Bounding H² instead of H: the Majorana–Hubbard model on a graph of six sites and seven bonds

The γᵢ are Hermitian, with γᵢγⱼ + γⱼγᵢ = 2δᵢⱼ, and act on 8 states, of both fermion parities. A string is a Hermitian product such as iγ₁γ₂, and squares to 1. Enclose the lowest eigenvalue E₀ of
  (a) H = 2iγ₁γ₂ + iγ₁γ₃ + 3iγ₂γ₄ + 3iγ₃γ₄ + 2iγ₃γ₅ + iγ₄γ₅ + 3iγ₄γ₆ − 2γ₁γ₂γ₃γ₄
  (b) H = 2iγ₁γ₂ − iγ₁γ₃ − iγ₂γ₄ + 3iγ₃γ₄ + 2iγ₃γ₅ + 3iγ₄γ₅ − iγ₄γ₆ + 2γ₁γ₂γ₃γ₄

Bounds are rounded outwards (lower ones down, upper ones up). Percentages come from the rounded numbers as printed.

(a) A sum Σ aP of mutually anticommuting strings squares to Σ a², so it is at least −√(Σ a²). Splitting the terms into such groups,
  2iγ₁γ₂ + iγ₁γ₃ ≥ −√(4 + 1) = −√5
  3iγ₂γ₄ + 3iγ₃γ₄ + iγ₄γ₅ + 3iγ₄γ₆ ≥ −√(9 + 9 + 1 + 9) = −2√7
  −2γ₁γ₂γ₃γ₄ + 2iγ₃γ₅ ≥ −√(4 + 4) = −2√2
and E₀ ≥ −2√2 − √5 − 2√7 ≥ −10.3560.

In H², only commuting pairs leave cross terms:
  2(2iγ₁γ₂)(3iγ₃γ₄) = −12γ₁γ₂γ₃γ₄
  2(2iγ₁γ₂)(2iγ₃γ₅) = −8γ₁γ₂γ₃γ₅
  2(2iγ₁γ₂)(iγ₄γ₅) = −4γ₁γ₂γ₄γ₅
  2(2iγ₁γ₂)(3iγ₄γ₆) = −12γ₁γ₂γ₄γ₆
  2(2iγ₁γ₂)(−2γ₁γ₂γ₃γ₄) = 8iγ₃γ₄
  2(iγ₁γ₃)(3iγ₂γ₄) = 6γ₁γ₂γ₃γ₄
  2(iγ₁γ₃)(iγ₄γ₅) = −2γ₁γ₃γ₄γ₅
  2(iγ₁γ₃)(3iγ₄γ₆) = −6γ₁γ₃γ₄γ₆
  2(iγ₁γ₃)(−2γ₁γ₂γ₃γ₄) = −4iγ₂γ₄
  2(3iγ₂γ₄)(2iγ₃γ₅) = 12γ₂γ₃γ₄γ₅
  2(3iγ₂γ₄)(−2γ₁γ₂γ₃γ₄) = −12iγ₁γ₃
  2(3iγ₃γ₄)(−2γ₁γ₂γ₃γ₄) = 12iγ₁γ₂
  2(2iγ₃γ₅)(3iγ₄γ₆) = 12γ₃γ₄γ₅γ₆
So H² = 41 − 6γ₁γ₂γ₃γ₄ − 8γ₁γ₂γ₃γ₅ − 4γ₁γ₂γ₄γ₅ − 12γ₁γ₂γ₄γ₆ + 8iγ₃γ₄ − 2γ₁γ₃γ₄γ₅ − 6γ₁γ₃γ₄γ₆ − 4iγ₂γ₄ + 12γ₂γ₃γ₄γ₅ − 12iγ₁γ₃ + 12iγ₁γ₂ + 12γ₃γ₄γ₅γ₆. Shifting H cancels iγ₁γ₂: (H − 3)² = 50 + 6γ₁γ₂γ₃γ₄ − 8γ₁γ₂γ₃γ₅ − 4γ₁γ₂γ₄γ₅ − 12γ₁γ₂γ₄γ₆ − 10iγ₃γ₄ − 2γ₁γ₃γ₄γ₅ − 6γ₁γ₃γ₄γ₆ − 22iγ₂γ₄ − 18iγ₁γ₃ + 12γ₂γ₃γ₄γ₅ − 6iγ₄γ₅ − 12iγ₃γ₅ + 12γ₃γ₄γ₅γ₆ − 18iγ₄γ₆.

Grouping again,
  −18iγ₁γ₃ + 12γ₂γ₃γ₄γ₅ + 12γ₃γ₄γ₅γ₆ ≤ √(324 + 144 + 144) = 6√17
  −22iγ₂γ₄ − 10iγ₃γ₄ − 6iγ₄γ₅ − 18iγ₄γ₆ ≤ √(484 + 100 + 36 + 324) = 4√59
  6γ₁γ₂γ₃γ₄ − 12iγ₃γ₅ − 6γ₁γ₃γ₄γ₆ ≤ √(36 + 144 + 36) = 6√6
  −8γ₁γ₂γ₃γ₅ − 2γ₁γ₃γ₄γ₅ ≤ √(64 + 4) = 2√17
  −4γ₁γ₂γ₄γ₅ − 12γ₁γ₂γ₄γ₆ ≤ √(16 + 144) = 4√10
Thus (H − 3)² ≤ 50 + 6√6 + 4√10 + 8√17 + 4√59 and E₀ ≥ −8.8767.

For an upper bound, start from the state with iγ₁γ₂ = iγ₃γ₅ = iγ₄γ₆ = −1. With c = cos θ and s = sin θ, U = exp(iθG/2) has U†PU = cP + i·sPG if P anticommutes with G. Apply U in turn for
  G = iγ₁γ₄, c₁ = 15/17, s₁ = −8/17
  G = iγ₂γ₃, c₂ = 12/13, s₂ = 5/13
  G = iγ₂γ₆, c₃ = 40/41, s₃ = 9/41
Only products of the fixed strings have nonzero means in the starting state, so ⟨iγ₁γ₂⟩ = −c₁c₂c₃ − s₁s₃ = −6264/9061, ⟨iγ₁γ₃⟩ = −c₁s₂ = −75/221, ⟨iγ₂γ₄⟩ = s₁c₂c₃ − c₁s₃ = −5595/9061, ⟨iγ₃γ₄⟩ = s₁s₂ = −40/221, ⟨iγ₃γ₅⟩ = −c₂ = −12/13, ⟨iγ₄γ₅⟩ = 0, ⟨iγ₄γ₆⟩ = −c₁c₃ − s₁c₂s₃ = −408/533, ⟨γ₁γ₂γ₃γ₄⟩ = s₂s₃ = 45/533. This gives ⟨H⟩ = 2·(−6264/9061) − 75/221 + 3·(−5595/9061) + 3·(−40/221) + 2·(−12/13) + 3·(−408/533) − 2·(45/533) ≤ −8.4288.

Hence −8.8767 ≤ E₀ ≤ −8.4288, a gap of 5.3% of the trial energy's depth below the spectrum's mean (at 0). Numerically (uncertified) E₀ ≈ −8.5949, so the lower bound has 63% of the slack.

(b) Grouping the terms,
  2iγ₁γ₂ − iγ₁γ₃ ≥ −√(4 + 1) = −√5
  −iγ₂γ₄ + 3iγ₃γ₄ + 3iγ₄γ₅ − iγ₄γ₆ ≥ −√(1 + 9 + 9 + 1) = −2√5
  2γ₁γ₂γ₃γ₄ + 2iγ₃γ₅ ≥ −√(4 + 4) = −2√2
and E₀ ≥ −2√2 − 3√5 ≥ −9.5367.

The cross terms are
  2(2iγ₁γ₂)(3iγ₃γ₄) = −12γ₁γ₂γ₃γ₄
  2(2iγ₁γ₂)(2iγ₃γ₅) = −8γ₁γ₂γ₃γ₅
  2(2iγ₁γ₂)(3iγ₄γ₅) = −12γ₁γ₂γ₄γ₅
  2(2iγ₁γ₂)(−iγ₄γ₆) = 4γ₁γ₂γ₄γ₆
  2(2iγ₁γ₂)(2γ₁γ₂γ₃γ₄) = −8iγ₃γ₄
  2(−iγ₁γ₃)(−iγ₂γ₄) = 2γ₁γ₂γ₃γ₄
  2(−iγ₁γ₃)(3iγ₄γ₅) = 6γ₁γ₃γ₄γ₅
  2(−iγ₁γ₃)(−iγ₄γ₆) = −2γ₁γ₃γ₄γ₆
  2(−iγ₁γ₃)(2γ₁γ₂γ₃γ₄) = −4iγ₂γ₄
  2(−iγ₂γ₄)(2iγ₃γ₅) = −4γ₂γ₃γ₄γ₅
  2(−iγ₂γ₄)(2γ₁γ₂γ₃γ₄) = −4iγ₁γ₃
  2(3iγ₃γ₄)(2γ₁γ₂γ₃γ₄) = −12iγ₁γ₂
  2(2iγ₃γ₅)(−iγ₄γ₆) = −4γ₃γ₄γ₅γ₆
So H² = 33 − 10γ₁γ₂γ₃γ₄ − 8γ₁γ₂γ₃γ₅ − 12γ₁γ₂γ₄γ₅ + 4γ₁γ₂γ₄γ₆ − 8iγ₃γ₄ + 6γ₁γ₃γ₄γ₅ − 2γ₁γ₃γ₄γ₆ − 4iγ₂γ₄ − 4γ₂γ₃γ₄γ₅ − 4iγ₁γ₃ − 12iγ₁γ₂ − 4γ₃γ₄γ₅γ₆. Shifting H cancels iγ₂γ₄ and iγ₁γ₃: (H − 2)² = 37 − 18γ₁γ₂γ₃γ₄ − 8γ₁γ₂γ₃γ₅ − 12γ₁γ₂γ₄γ₅ + 4γ₁γ₂γ₄γ₆ − 20iγ₃γ₄ − 20iγ₁γ₂ + 6γ₁γ₃γ₄γ₅ − 2γ₁γ₃γ₄γ₆ − 4γ₂γ₃γ₄γ₅ − 12iγ₄γ₅ − 8iγ₃γ₅ − 4γ₃γ₄γ₅γ₆ + 4iγ₄γ₆.

Grouping again,
  −20iγ₁γ₂ − 2γ₁γ₃γ₄γ₆ ≤ √(400 + 4) = 2√101
  −20iγ₃γ₄ − 8iγ₃γ₅ − 12iγ₄γ₅ ≤ √(400 + 64 + 144) = 4√38
  −18γ₁γ₂γ₃γ₄ − 8γ₁γ₂γ₃γ₅ − 12γ₁γ₂γ₄γ₅ + 6γ₁γ₃γ₄γ₅ − 4γ₂γ₃γ₄γ₅ ≤ √(324 + 64 + 144 + 36 + 16) = 2√146
  4iγ₄γ₆ + 4γ₁γ₂γ₄γ₆ − 4γ₃γ₄γ₅γ₆ ≤ 12 (term by term)
Thus (H − 2)² ≤ 49 + 4√38 + 2√101 + 2√146 and E₀ ≥ −8.8593.

For an upper bound, start from the uniform mixture with iγ₁γ₂ = iγ₃γ₄ = −1. Apply U in turn for
  G = iγ₃γ₅, c₁ = 15/17, s₁ = −8/17
  G = iγ₄γ₅, c₂ = 12/13, s₂ = 5/13
Then ⟨iγ₁γ₂⟩ = −1, ⟨iγ₁γ₃⟩ = ⟨iγ₂γ₄⟩ = ⟨iγ₄γ₆⟩ = 0, ⟨iγ₃γ₄⟩ = ⟨γ₁γ₂γ₃γ₄⟩ = −c₁c₂ = −180/221, ⟨iγ₃γ₅⟩ = −c₁s₂ = −75/221, ⟨iγ₄γ₅⟩ = s₁ = −8/17. This gives ⟨H⟩ = 2·(−1) + 3·(−180/221) + 2·(−75/221) + 3·(−8/17) + 2·(−180/221) = −1804/221 ≤ −8.1628.

Hence −8.8593 ≤ E₀ ≤ −8.1628, a gap of 8.5% of the trial energy's depth below the spectrum's mean (at 0). Numerically E₀ ≈ −8.6134, so the upper bound has 65% of the slack.